Magnetization curves of an Ising model on the triangular lattice, with J₁, J₂ and J₄

The infinite triangular lattice consists of the integer points (x, y), with metric R² = x² + xy + y². Each site has a spin σ = ±1, and H = Σ J σᵢσⱼ, counting each pair once, with couplings labelled by symmetry class.

class | R² | example | pairs per site
1 | 1 | (0,0) to (1,0) | 3
2 | 3 | (0,0) to (1,1) | 3
4 | 7 | (0,0) to (2,1) | 6

Bound the least energy per site E₀ at each magnetization M from 0 to 1, for (J₁, J₂, J₄) = (5, 1, 1), (10, 3, 2), (6, −1, −1), (20, 21, −18), (−5, 2, 1) and (−10, 1, 3).

With spatial averages M = ⟨σ⟩ and C = ⟨σᵢσⱼ⟩, the energy per site is E = 3J₁C₁ + 3J₂C₂ + 6J₄C₄. An inequality that holds in every state of a small cluster can be averaged over all the cluster's symmetry images. That makes it a linear constraint on these moments in any configuration, periodic or not. Below, a, b, c, … are the values on a cluster's sites, in order, and brackets give the classes of their pairs. Coexisting domains of two structures attain the chord between their points (M, E). Kanamori's method proves a chord to be E₀ by writing E minus the chord as a sum of nonnegative terms.

For (5, 1, 1), E = 15C₁ + 3C₂ + 6C₄. A search of periodic cells suggests these structures, with moments (M, C₁, C₂, C₄):
I: σ = −1 only where y ≡ 0 mod 2 (2-site cell); (0, −1/3, −1/3, −1/3); E = −8
II: σ = −1 only where x − y ≡ 0 mod 3 (3-site √3×√3 cell); (1/3, −1/3, 1, −1/3); E = −4
III: σ = −1 only at (0,0), with periods (2,0), (0,2) (4-site 2×2 cell); (1/2, 0, 0, 0); E = 0
IV: σ = +1 everywhere; (1, 1, 1, 1); E = 24

On the equilateral triangle a (3,0), b (0,1), c (1,3) [all pairs in class 4], ⟨(a+b+c)²⟩ = 3 + 6C₄ ≥ 1, as the sum is odd, so L₁ = 1 + 3C₄ ≥ 0.
On the rhombus a (0,0), b (1,0), c (0,1), d (1,1) [ab, ac, bc, bd, cd in class 1; ad in 2], ⟨(a+b+c+d−1)²⟩ = 5 − 8M + 10C₁ + 2C₂ ≥ 1, so L₂ = 2 − 4M + 5C₁ + C₂ ≥ 0.
Chord I–II is exact, as E − (12M − 8) = 2L₁ + 3L₂ ≥ 0.
On (0,0), (2,1) [in class 4], L₃ = ⟨(1−a)(1−b)⟩ = 1 − 2M + C₄ ≥ 0.
Chord II–III is exact, as E − (24M − 12) = 3L₂ + 6L₃ ≥ 0.
On (0,0), (1,1) [in class 2], L₄ = ⟨(1−a)(1−b)⟩ = 1 − 2M + C₂ ≥ 0.
On (0,0), (1,0) [in class 1], L₅ = ⟨(1−a)(1−b)⟩ = 1 − 2M + C₁ ≥ 0.
Chord III–IV is exact, as E − (48M − 24) = 6L₃ + 3L₄ + 15L₅ ≥ 0.

So in a field, with energy E − hM, M = 0 for 0 < h < 12, M = 1/3 for 12 < h < 24, M = 1/2 for 24 < h < 48 and M = 1 for h > 48. A linear program at fixed M also bounds E₀, starting from the range that the one-site moment leaves each term alone (Fréchet's inequalities). The table gives its bound at the M of I, II and III as larger clusters are admitted, and the worst gap there, relative to the 8 by which I beats a random arrangement with the same M, which has E = 0.

M | 0 | 1/3 | 1/2 | gap
each term alone (Fréchet) | −24 | −8 | 0 | 200%
plus L on ≤ 3 sites | −20 | −8 | 0 | 150%
plus L on ≤ 4 sites | −8 | −4 | 0 | 0

For (10, 3, 2), E = 30C₁ + 9C₂ + 12C₄. The candidates are:
I: M = 0, E = −17
III: M = 1/2, E = 0
IV: M = 1, E = 51

On a (1,0), b (2,0), c (−1,1), d (0,3) [ab in 1; ac in 2; ad, bc, bd, cd in 4], ⟨(a+b+c+d−1)²⟩ = 5 − 8M + 2C₁ + 2C₂ + 8C₄ ≥ 1, so L₆ = 2 − 4M + C₁ + C₂ + 4C₄ ≥ 0.
On the centred triangle a (1,−1), b (−1,0), c (0,0), d (0,1) [ac, bc, cd in 1; ab, ad, bd in 2], ⟨(a+b+c+d−1)²⟩ = 5 − 8M + 6C₁ + 6C₂ ≥ 1, so L₇ = 2 − 4M + 3C₁ + 3C₂ ≥ 0.
Chord I–III is exact, as E − (34M − 17) = (21/4)L₂ + 3L₆ + (1/4)L₇ ≥ 0.
Chord III–IV is exact, as E − (102M − 51) = 12L₃ + 9L₄ + 30L₅ ≥ 0.
So M = 0 for 0 < h < 34, M = 1/2 for 34 < h < 102 and M = 1 for h > 102. At M = 0 the linear program's bound, with Fréchet's inequalities always kept, drops from −17 to −31 without L₂ and −87/5 without L₇. No other single L matters there.

For (6, −1, −1), E = 18C₁ − 3C₂ − 6C₄. The candidates are:
V: σ = −1 only where x − y ≡ 0, 1 mod 4 (4-site cell); (0, −1/3, 1/3, 1/3); E = −9
II: M = 1/3, E = −7
IV: M = 1, E = 9

On (0,0), (1,0), (0,1) [all pairs in class 1], (a+b+c)² ≥ 1 gives L₈ = 1 + 3C₁ ≥ 0.
On a (−1,−1), b (0,0), c (1,0), d (0,1) [bc, bd, cd in 1; ab in 2; ac, ad in 4], ⟨(b+c+d−a−1)²⟩ = 5 − 4M + 6C₁ − 2C₂ − 4C₄ ≥ 1, so L₉ = 2 − 2M + 3C₁ − C₂ − 2C₄ ≥ 0.
Chord V–II is exact, as E − (6M − 9) = 3L₈ + 3L₉ ≥ 0.
Chord II–IV is exact, as E − (24M − 15) = 9L₅ + 3L₉ ≥ 0.
So M = 0 for 0 < h < 6, M = 1/3 for 6 < h < 24 and M = 1 for h > 24. At M = 0 the linear program's bound drops from −9 to −45/4 without L₈ and −15 without L₉. No other single L matters there.

For (20, 21, −18), E = 60C₁ + 63C₂ − 108C₄. The candidates are:
VI: σ = +1 only where 2x − y ≡ 0, 2, 4 mod 7 (7-site √7×√7 cell); (−1/7, −1/7, −1/7, 3/7); E = −447/7
VII: σ = −1 only where 2x − y ≡ 0, 1, 4 mod 7 (7-site √7×√7 cell); (1/7, −1/7, −1/7, 3/7); E = −447/7
VIII: σ = −1 only where 2x − y ≡ 0, 2 mod 7 (7-site √7×√7 cell); (3/7, 1/21, 1/21, 11/21); E = −355/7
IX: σ = −1 only where 2x − y ≡ 0 mod 7 (7-site √7×√7 cell); (5/7, 3/7, 3/7, 5/7); E = −171/7
IV: M = 1, E = 15

On (1,0), (3,1), (0,2) [ac in 2; ab, bc in 4], (a−b+c)² ≥ 1 gives L₁₀ = 1 + C₂ − 2C₄ ≥ 0.
On (0,0), (2,1), (1,2) [bc in 1; ab, ac in 4], (b+c−a)² ≥ 1 gives L₁₁ = 1 + C₁ − 2C₄ ≥ 0.
On a (2,−1), b (0,0), c (1,0), d (2,0), e (0,1), f (1,1), g (2,1), k (0,2), l (1,2), add these lines, whose means follow the arrows:
  5(gl + kl) + 2(cd + ce + cf + df + dg + ef + ek + fg + fk + fl) → 30C₁
  5gk + 3ab + 2(cg + ck + de + dl + el) → 18C₂
  −3(ak + al + bg + bl) → −12C₄
  2(cl + dk + eg) − 3(ag + bk) → 0, in a further class 3, with R² = 4
Over 2⁹ states the least sum is −12, so L₁₂ = 2 + 5C₁ + 3C₂ − 2C₄ ≥ 0.
Chord VI–VII is exact, as E + 447/7 = (234/7)L₁₀ + (75/7)L₁₁ + (69/7)L₁₂ ≥ 0.
On the sites of L₁₂, add:
  −4(c + d + e + f + g + k + l) → −28M
  5(gl + kl) + 2(cd + ce + cf + df + dg + ef + ek + fg + fk + fl) → 30C₁
  5gk + 3ab + 2(cg + ck + de + dl + el) → 18C₂
  −3(ak + al + bg + bl) → −12C₄
  2(cl + dk + eg) − 3(ag + bk) → 0, in class 3
Over 2⁹ states the least sum is −16, so L₁₃ = 8 − 14M + 15C₁ + 9C₂ − 6C₄ ≥ 0.
Chord VII–VIII is exact, as E − (46M − 493/7) = (234/7)L₁₀ + (75/7)L₁₁ + (23/7)L₁₃ ≥ 0.
On the sites of L₁₂, add:
  −8(c + d + e + f + g + k + l) → −56M
  5(gl + kl) + 2(cd + ce + cf + df + dg + ef + ek + fg + fk + fl) → 30C₁
  5gk + 3ab + 2(cg + ck + de + dl + el) → 18C₂
  −3(ak + al + bg + bl) → −12C₄
  2(cl + dk + eg) − 3(ag + bk) → 0, in class 3
Over 2⁹ states the least sum is −28, so L₁₄ = 14 − 28M + 15C₁ + 9C₂ − 6C₄ ≥ 0.
Chord VIII–IX is exact, as E − (92M − 631/7) = (234/7)L₁₀ + (75/7)L₁₁ + (23/7)L₁₄ ≥ 0.
Chord IX–IV is exact, as E − (138M − 123) = 49L₄ + 20L₉ + 34L₁₀ ≥ 0.
So M = 1/7 for 0 < h < 46, M = 3/7 for 46 < h < 92, M = 5/7 for 92 < h < 138 and M = 1 for h > 138. At M = 1/7 the linear program's bound drops from −447/7 to −681/7 without L₁₀ and −1863/28 without L₁₁. No other single L matters there.

For (−5, 2, 1), E = −15C₁ + 6C₂ + 6C₄. The candidates are:
X: σ = −1 only where y ≡ 0, 1, 2 mod 6 (6-site cell); (0, 5/9, 1/9, −1/3); E = −29/3
XI: σ = −1 only where y ≡ 0, 1 mod 5 (5-site cell); (1/5, 7/15, −1/15, −1/3); E = −47/5
IV: M = 1, E = −3

On (0,0), (1,0), (1,1) [ab, bc in 1; ac in 2], (a−b+c)² ≥ 1 gives L₁₅ = 1 − 2C₁ + C₂ ≥ 0.
On a (0,−1), b (1,−1), c (0,0), d (1,0), e (2,0), f (0,1), g (1,1), k (2,1), l (−1,2), add:
  d + f − (a + b + e + k) − 2l → −4M
  −(ac + bd + cd + cf + de + df + dg + fg + gk) − 2fl → −11C₁
  cg → C₂
  ae + al + bk + bl + el + kl → 6C₄
Over 2⁹ states the least sum is −8, so L₁₆ = 8 − 4M − 11C₁ + C₂ + 6C₄ ≥ 0.
Chord X–XI is exact, as E − ((4/3)M − 29/3) = (4/3)L₁ + (17/3)L₁₅ + (1/3)L₁₆ ≥ 0.
On the sites of L₇, ⟨(a+b−c+d−1)²⟩ = 5 − 4M − 6C₁ + 6C₂ ≥ 1, so L₁₇ = 2 − 2M − 3C₁ + 3C₂ ≥ 0.
On (0,0), (1,0), (2,0) [ab, bc in 1; ac in 3], (a−b+c)² ≥ 1 gives 1 − 2C₁ + C₃ ≥ 0. On a (1,−1), b (−2,0), c (0,0), d (0,1) [ac, cd in 1; ad in 2; bc in 3; ab, bd in 4], ⟨(a+b−c+d−1)²⟩ = 5 − 4M − 4C₁ + 2C₂ + 4C₄ − 2C₃ ≥ 1, so 2 − 2M − 2C₁ + C₂ + 2C₄ − C₃ ≥ 0. Adding these two cancels C₃ and leaves L₁₈ = 3 − 2M − 4C₁ + C₂ + 2C₄ ≥ 0.
Chord XI–IV is exact, as E − (8M − 11) = L₁₇ + 3L₁₈ ≥ 0.
So M = 0 for 0 < h < 4/3, M = 1/5 for 4/3 < h < 8 and M = 1 for h > 8. At M = 0 the linear program's bound drops from −29/3 to −95/9 without L₁, −54/5 without L₁₅ and −10 without L₁₆. No other single L matters there.

For (−10, 1, 3), E = −30C₁ + 3C₂ + 18C₄. The candidates are:
X: M = 0, E = −67/3
XI: M = 1/5, E = −101/5
XII: σ = −1 only at (0,−1), (1,−1), (−1,0), (0,0), (1,0), (−1,1), (0,1), with periods (5,0), (0,5) (25-site 5×5 cell); (11/25, 13/25, 1/5, −3/25); E = −429/25
IV: M = 1, E = −9

Chord X–XI is exact, as E − ((32/3)M − 67/3) = (2/3)L₁ + (1/3)L₁₅ + (8/3)L₁₆ ≥ 0.
On a (1,−1), b (2,−1), c (3,−1), d (0,0), e (1,0), f (2,0), g (3,0), k (−1,1), l (0,1), m (2,1), o (3,1), p (−1,2), r (0,2), s (1,2), t (2,2), u (−1,3), v (0,3), w (1,3), add:
  −2(e + f + l + m + r + s) − 6(a + c + k + o + u + w) − 8(b + d + g + p + t + v) → −96M
  −2(be + bf + de + dl + ef + el + fg + fm + gm + lp + lr + ms + mt + pr + rs + rv + st + sv) − 4(ae + cf + kl + mo + ru + sw) → −60C₁
  4(bd + bg + dp + gt + pv + tv) − 2(em + er + fl + fs + ls + mr) → 12C₂
  4(br + bs + dm + ds + et + ev + fp + fv + gl + gr + lt + mp) + 3(am + ar + cl + cs + eo + eu + fk + fw + ks + lw + mu + or) + 2(ag + ap + bk + bo + cd + ct + du + gw + kv + ov + pw + tu) → 108C₄
  2(ac + ak + co + ku + ow + uw) − 4(es + fr + lm) → 0, in class 3
Over 2¹⁸ states the least sum is −84, so L₁₉ = 7 − 8M − 5C₁ + C₂ + 9C₄ ≥ 0.
Chord XI–XII is exact, as E − ((38/3)M − 341/15) = (38/15)L₁₆ + (1/5)L₁₈ + (4/15)L₁₉ ≥ 0.
Chord XII–IV is exact, as E − ((102/7)M − 165/7) = (12/7)L₃ + (18/7)L₁₆ + (3/7)L₁₈ ≥ 0.
So M = 0 for 0 < h < 32/3, M = 1/5 for 32/3 < h < 38/3, M = 11/25 for 38/3 < h < 102/7 and M = 1 for h > 102/7. At M = 0 the linear program's bound drops from −67/3 to −159/7 without L₁, −112/5 without L₁₅ and −28 without L₁₆. No other single L matters there.

The searches whose results were kept took 2 s.